Grand potential of free fermions on a three-dimensional net with coordination 6 at T = 1

The infinite net has sites A and B in each cell (r₁,r₂,r₃). The bonds are A–A(0,1,0), A–B, A–B(1,0,0), A–B(0,−1,0), A–B(0,0,−1), B–B(0,0,1) and their translates, where a bare letter means cell 0. Spinless fermions hop with the one-particle matrix h, whose elements are −1 on every bond, at zero chemical potential. With Boltzmann's constant 1, bound W = −T ln 2 − Ω, where Ω is the grand potential per site.

Bounds are rounded outwards (lower ones down, upper ones up), and the gaps between them come from the printed numbers.

Over h's eigenvalues ε, Ω = ⟨ε⟩/2 − T⟨ln 2cosh(ε/2T)⟩. So W is the mean of g(x) = ln cosh((1/2)√x) over the spectrum of x = h². As a sum of T ln(1 + x/ν²) over Matsubara frequencies ν, g has derivatives of alternating sign. The largest absolute row sum of h is 6, so x ≤ 36.

Summing the squares in a row of hᵏ gives the diagonal of h²ᵏ.
h²: 6×1² = 6; h⁴: 6² + 2×2² + 26×1² = 70; h⁶: 4×12² + 2×11² + 3×6² + 15×3² + 25×2² + 33×1² = 1194.

For k = 0, 1, …, the moments mₖ = ⟨xᵏ⟩ begin 1, 6, 70, 1194, 25798, 640006, 17236666, 488982178. The means of (36 − x)xᵏ begin 30, 146, 1326, 17186, 288722, 5803550.

A Gauss, Radau or Lobatto rule replaces the spectrum by a few weighted nodes with the same moments up to order K, fixing none, one or both ends of x's range as nodes. The others are the roots of a polynomial that is orthogonal under the weight which vanishes at those ends. The rule integrates a Hermite interpolant of g, whose remainder has one sign, so rules with a node at 0 give lower bounds and the others upper bounds.
K = 1: Lobatto gives (5/6) g(0) + (1/6) g(36), so W ≥ 0.384.
   Gauss gives g(6), so W ≤ 0.615.
K = 2: Radau gives (17/35) g(0) + (18/35) g(35/3), so W ≥ 0.538.
   Radau gives (450/467) g(73/15) + (17/467) g(36) ≈ 0.496 + 0.084, so W ≤ 0.580.
K = 3: Lobatto gives 0.3868 g(0) + 0.5972 g(663/73) + 0.016002 g(36) ≈ 0 + 0.5146 + 0.0370, so W ≥ 0.551.
   Gauss, from the roots of 17x² − 387x + 1132, gives 0.8391 g(3.447) + 0.16086 g(19.318) ≈ 0.3191 + 0.2440, so W ≤ 0.564.
K = 4: Radau, from the roots of 283x² − 8901x + 47528, gives 0.2931 g(0) + 0.6406 g(6.817) + 0.066288 g(24.635) ≈ 0 + 0.43767 + 0.11902, so W ≥ 0.5566.
   Radau, from the roots of 577x² − 10062x + 23465, gives 0.743928 g(2.773) + 0.247557 g(14.6655) + 0.00851537 g(36) ≈ 0.23263 + 0.30774 + 0.01966, so W ≤ 0.5601.
K = 5: Lobatto, from the roots of 93860x² − 2420597x + 10935847, gives 0.2518 g(0) + 0.6384 g(5.841) + 0.10477 g(19.949) + 0.005039 g(36) ≈ 0 + 0.3835 + 0.1625 + 0.0116, so W ≥ 0.5576.
   Gauss, from the roots of 13932x³ − 561971x² + 5157549x − 8242132, gives 0.60555 g(2.0207) + 0.35856 g(10.541) + 0.035892 g(27.775) ≈ 0.1416 + 0.3472 + 0.0699, so W ≤ 0.5587.

Gaps are relative to the last row's midpoint, W ≈ 0.558, and some odd K are skipped.
K | W ≥ | W ≤ | gap/W
6 | 0.55805 | 0.55838 | 0.059%
7 | 0.55814 | 0.55825 | 0.020%
8 | 0.558179 | 0.558214 | 0.0063%
10 | 0.5581934 | 0.5581972 | 0.00068%
12 | 0.55819501 | 0.55819544 | 7.7×10⁻⁵%
These rules and 14 exact moments took 0.2 s. The high-temperature series begins 3/4 − 35/96 + 199/480 − 219283/322560 ≈ 0.1202, with growing terms from the second on. At K = 8, knowing only x ≤ 72 gives W ≤ 0.558231, and having no ceiling W ≤ 0.558247, which multiply the gap by 1.5 and 1.9.

The derivatives of ½√x tanh(√x/2T) and of √x alternate too. At K = 12, the first gives the energy −0.8921060 ≤ ⟨H − μN⟩ ≤ −0.8921006 per site, hence for the entropy s = (⟨H − μN⟩ − Ω)/T, 0.3592361 ≤ s ≤ 0.3592421. The second gives −1.086 ≤ Ω ≤ −1.064 at T = 0.